Squares of differential operators for a quartic dispersion

(a) On the line, with p = −i d/dx, let H = p⁴ + 2px²p − 6p² + (1/2)x⁴. Enclose E₀, the infimum of ⟨H⟩.
(b) As in (a), with H = p⁴ + 2px²p − 6p² + 2x⁴.
(c) As in (a), with H = p⁴ + 2px²p − 6p² + 3x⁴.

Bounds are rounded outwards (lower ones down, upper ones up). Gaps and percentages come from the rounded numbers as printed.

(a) H is real, so take ψ real. Products are reduced by parts: ∫fψψ′ = −½∫f′ψ², ∫fψ′ψ″ = −½∫f′ψ′² and ∫fψψ″ = ∫(½f″ψ² − fψ′²).

The squares
  ‖ψ″ − (11/16)x²ψ + (49/16)ψ‖² = ⟨p⁴ + (11/8)px²p − (49/8)p² + (121/256)x⁴ − (539/128)x² + 2049/256⟩
  (7/256)‖x²ψ − (5/7)ψ‖² = ⟨(7/256)x⁴ − (5/128)x² + 25/1792⟩
  (5/8)‖xψ′‖² = ⟨(5/8)px²p⟩
  (1/8)‖ψ′ + (11/2)xψ‖² = ⟨(1/8)p² + (121/32)x² − 11/16⟩
  (15/32)‖xψ‖² = ⟨(15/32)x²⟩
add up to ⟨H + 821/112⟩, so E₀ ≥ −821/112 > −7.331.

Mixing xψ′ into the squares does better:
  ‖ψ″ + (11/16)x²ψ + (29/16)xψ′ + (35/16)ψ‖² = ⟨p⁴ + (489/256)px²p − (99/16)p² + (121/256)x⁴ − (187/256)x² + 281/128⟩
  (7/256)‖x²ψ + (1/7)xψ′ − (1/7)ψ‖² = ⟨(1/1792)px²p + (7/256)x⁴ − (5/256)x² + 1/896⟩
  (5/56)‖xψ′ + (2/5)ψ‖² = ⟨(5/56)px²p − 3/140⟩
  (3/16)‖ψ′ + 2xψ‖² = ⟨(3/16)p² + (3/4)x² − 3/8⟩
These add up to ⟨H + 9/5⟩, so E₀ ≥ −9/5 = −1.8.

The state e^(−x²) has ⟨p⁴⟩ = 3, ⟨px²p⟩ = 3/4, ⟨p²⟩ = 1 and ⟨x⁴⟩ = 3/16, so E₀ ≤ 3 + 3/2 − 6 + 3/32 = −45/32 < −1.406.

The state (1 − x²/2)e^(−5x²/8) has ⟨p⁴⟩ = 925/192, ⟨px²p⟩ = 13/12, ⟨p²⟩ = 35/24 and ⟨x⁴⟩ = 4/15, so E₀ ≤ 925/192 + 13/6 − 35/4 + 2/15 = −1567/960 < −1.632.

So −1.800 ≤ E₀ ≤ −1.632, a gap of 2.6% of the height above the least value of H's Weyl symbol (6.34). Numerically (uncertified) E₀ ≈ −1.6566. On the same scale the lower bounds −7.331 and −1.800 miss it by 90% and 2.3%, and the upper bounds −1.406 and −1.632 by 4.0% and 0.39%.

(b) The squares
  ‖ψ″ − x²ψ + (25/8)ψ‖² = ⟨p⁴ + 2px²p − (25/4)p² + x⁴ − (25/4)x² + 497/64⟩
  ‖x²ψ‖² = ⟨x⁴⟩
  (1/4)‖ψ′ + (9/2)xψ‖² = ⟨(1/4)p² + (81/16)x² − 9/8⟩
  (19/16)‖xψ‖² = ⟨(19/16)x²⟩
add up to ⟨H + 425/64⟩, so E₀ ≥ −425/64 > −6.641.

Mixing xψ′ into the squares does better:
  ‖ψ″ + (7/5)x²ψ + (54/25)xψ′ + (54/25)ψ‖² = ⟨p⁴ + (1166/625)px²p − (162/25)p² + (49/25)x⁴ − (378/125)x² + 14/5⟩
  (1/25)‖x²ψ + (7/5)xψ′ − (3/5)ψ‖² = ⟨(49/625)px²p + (1/25)x⁴ − (27/125)x² + 6/125⟩
  (7/125)‖xψ′ + (6/7)ψ‖² = ⟨(7/125)px²p − 6/875⟩
  (12/25)‖ψ′ + (31/12)xψ‖² = ⟨(12/25)p² + (961/300)x² − 31/25⟩
  (11/300)‖xψ‖² = ⟨(11/300)x²⟩
These add up to ⟨H + 1401/875⟩, so E₀ ≥ −1401/875 > −1.602.

The state e^(−x²) has ⟨p⁴⟩ = 3, ⟨px²p⟩ = 3/4, ⟨p²⟩ = 1 and ⟨x⁴⟩ = 3/16, so E₀ ≤ 3 + 3/2 − 6 + 3/8 = −9/8 = −1.125.

The state (1 − x²/3)e^(−2x²/3) has ⟨p⁴⟩ = 524/153, ⟨px²p⟩ = 59/68, ⟨p²⟩ = 58/51 and ⟨x⁴⟩ = 171/1088, so E₀ ≤ 524/153 + 59/34 − 116/17 + 171/544 = −6605/4896 < −1.349.

So −1.602 ≤ E₀ ≤ −1.349, a gap of 3.8% of the height above the least value of H's Weyl symbol (6.61). Numerically (uncertified) E₀ ≈ −1.3926. On the same scale the lower bounds −6.641 and −1.602 miss it by 79% and 3.2%, and the upper bounds −1.125 and −1.349 by 4.0% and 0.66%.

(c) The squares
  ‖ψ″ − x²ψ + (25/8)ψ‖² = ⟨p⁴ + 2px²p − (25/4)p² + x⁴ − (25/4)x² + 497/64⟩
  2‖x²ψ − (1/16)ψ‖² = ⟨2x⁴ − (1/4)x² + 1/128⟩
  (1/4)‖ψ′ + (9/2)xψ‖² = ⟨(1/4)p² + (81/16)x² − 9/8⟩
  (23/16)‖xψ‖² = ⟨(23/16)x²⟩
add up to ⟨H + 851/128⟩, so E₀ ≥ −851/128 > −6.649.

Mixing xψ′ into the squares does better:
  ‖ψ″ + (17/10)x²ψ + (23/10)xψ′ + (11/5)ψ‖² = ⟨p⁴ + (189/100)px²p − (67/10)p² + (289/100)x⁴ − (17/4)x² + 159/50⟩
  (11/100)‖x²ψ + (9/11)xψ′ + (6/11)ψ‖² = ⟨(81/1100)px²p + (11/100)x⁴ − (3/20)x² − 9/550⟩
  (2/55)‖xψ′ − (1/4)ψ‖² = ⟨(2/55)px²p + 1/88⟩
  (7/10)‖ψ′ + (17/7)xψ‖² = ⟨(7/10)p² + (289/70)x² − 17/10⟩
  (19/70)‖xψ‖² = ⟨(19/70)x²⟩
These add up to ⟨H + 59/40⟩, so E₀ ≥ −59/40 = −1.475.

The state e^(−x²) has ⟨p⁴⟩ = 3, ⟨px²p⟩ = 3/4, ⟨p²⟩ = 1 and ⟨x⁴⟩ = 3/16, so E₀ ≤ 3 + 3/2 − 6 + 9/16 = −15/16 < −0.937.

The state (1 − x²/3)e^(−2x²/3) has ⟨p⁴⟩ = 524/153, ⟨px²p⟩ = 59/68, ⟨p²⟩ = 58/51 and ⟨x⁴⟩ = 171/1088, so E₀ ≤ 524/153 + 59/34 − 116/17 + 513/1088 = −11671/9792 < −1.191.

So −1.475 ≤ E₀ ≤ −1.191, a gap of 4.2% of the height above the least value of H's Weyl symbol (6.74). Numerically (uncertified) E₀ ≈ −1.2563. On the same scale the lower bounds −6.649 and −1.475 miss it by 80% and 3.2%, and the upper bounds −0.937 and −1.191 by 4.7% and 0.97%.